A moment hierarchy for spins 5/2 on a triakis tetrahedron

All 8 sites have spin s = 5/2. H = Σ J Sᵢ·Sⱼ over 18 bonds:
J = 1 on the path 1–2–…–8, 1–4, 1–7, 2–4, 2–6, 2–7, 2–8, 3–6, 4–6, 4–7, 5–7, 6–8
It has 1,679,616 states and 24 site symmetries. Enclose its ground-state energy E₀.

Bounds are rounded outwards (lower ones down, upper ones up). Gaps and percentages come from the printed bounds.

Luttinger–Tisza. As a matrix, J + diag(μ) ⪰ 0 for μ = 2 on {1,3,5,8} and 1.5 on {2,4,6,7}. Then H + ½Σ μSᵢ² is a sum of squares, and E₀ ≥ −½Σ μ s(s+1) = −½(4×2×8.75 + 4×1.5×8.75) ≥ −61.250. With s² instead, unentangled states have ⟨H⟩ ≥ −43.750.

Or split H into solvable pieces and their symmetry images, and add up the minima. S(A) sums the spins on the sites A:
  0.25 S(1,2,4)² ≥ 0.25×(1/2)×(3/2) = 0.1875 [12 images]
Pairs in several pieces get their full J: 2×0.5 = 1 on 1–2, 2–4 (and pairs equivalent by symmetry). Subtract the squares' s(s+1) terms, 9×8.75 = 78.75. So E₀ ≥ 12×0.1875 − 78.75 = −76.5.

From above, couple spins of sizes a and b to c (a ⊗ b → c), step by step. In a coupled state Sᵢ acts as gᵢS(A) (projection theorem), with g = 1 at first. Joining A to B adds the energy K times the product S(A)·S(B), where K = Σ J gᵢgⱼ over the bonds between them:
  Align S(1,3,5) to 15/2: g = 1/3.
  Align S(2,6,7) to 15/2: g = 1/3, inner bonds 3×1×6.25 = 18.75.
  S(2,6,7) with S₈, 15/2 ⊗ 5/2 → 5: product (30 − 63.75 − 8.75)/2 = −21.25, K = 3×1×(1/3) = 1, energy −21.25; g scales by (63.75 − 21.25)/30 = 17/12 and −5/12.
  S(2,6,7,8) with S₄, 5 ⊗ 5/2 → 11/2: product (35.75 − 30 − 8.75)/2 = −1.5, K = 3×1×(17/36) = 17/12, energy −2.125; g scales by (30 − 1.5)/35.75 = 114/143 and 29/143.
  S(1,3,5) with S(2,4,6,7,8), 15/2 ⊗ 11/2 → 2: product (6 − 63.75 − 35.75)/2 = −46.75, K = 6×1×(1/3)×(323/858) + 3×1×(29/143)×(1/3) = 410/429, energy −3485/78.
So E₀ ≤ 18.75 − 21.25 − 2.125 − 3485/78 < −49.304, with S = 2.

Matrix-product states of spin 2 keeping 10, 30, 100 and 146 multiplets (2 s) certify E₀ ≤ −52.085, −52.636, −52.764 and −52.764. From below, minimize ⟨H⟩ over moments that obey ⟨O†O⟩ ≥ 0 for O in a growing span of operators, and two commutator conditions that any ground state meets. Quadratics are Sᵢ·Sⱼ, Sᵢ×Sⱼ and the symmetric traceless tensors SᵢᵃSⱼᵇ (also with i = j). Gaps are relative to the best trial energy, −52.764:
  the identity and the 8 spins, which is Luttinger–Tisza with the best μ (4 moments, <0.1 s): E₀ ≥ −61.250, gap 16%
  + quadratics on the 18 bonds (29 moments, <0.1 s): E₀ ≥ −54.179, gap 2.7%
  + quadratics on all 28 pairs (36 moments, 0.1 s): E₀ ≥ −53.790, gap 1.9%
  + ⟨[H, Sᵢ·Sⱼ×Sₖ]⟩ = 0 (36 moments, <0.1 s): E₀ ≥ −53.769, gap 1.9%
  + ⟨[O†, [H, O]]⟩ ≥ 0 (36 moments, 0.2 s): E₀ ≥ −53.629, gap 1.6%
  + Sᵢ(Sⱼ·Sₖ) and Sᵢ·Sⱼ×Sₖ on connected sites (211 moments, 0.5 s): E₀ ≥ −53.194, gap 0.81%
So −6.6493 ≤ E₀/8 ≤ −6.5955. Entanglement gains at least −43.75 + 52.764 = 9.014, and the enclosure's width, 0.43, is 4.8% of that.

The quadratics gain 7.46 in reaching −53.790. That bound falls to −55.512 (23% of the gain lost) without Sᵢ·Sⱼ, falls to −60.813 (94% of the gain lost) without Sᵢ×Sⱼ and falls to −53.817 (under 1% of the gain lost) without the tensors.

Uncertified mean ⟨Sᵢ·Sⱼ⟩ in the last relaxation (trial state in brackets):
  distance 1: −4.98 (−5.28) on 12 pairs like 1–2, 1.09 (1.77) on 6 pairs like 2–4
  distance 2: 4.52 (4.58) on 6 pairs like 1–3, −1.11 (−1.67) on 4 pairs like 1–6
The pieces' gap of 45% arises as the trial state's unrounded correlations give 0.25 S(1,2,4)² ≈ 2.2 against 0.1875.

With ⟨H⟩ at most the trial energy, quadratics and commutators certify that in any ground state ⟨Sᵢ·Sⱼ⟩, averaged over the 6 pairs like 2–4, is in [−0.35, 2.63], which leaves its sign open. Likewise 3.2 ≤ S(S+1) ≤ 17.9, so the total spin is between 2 and 3.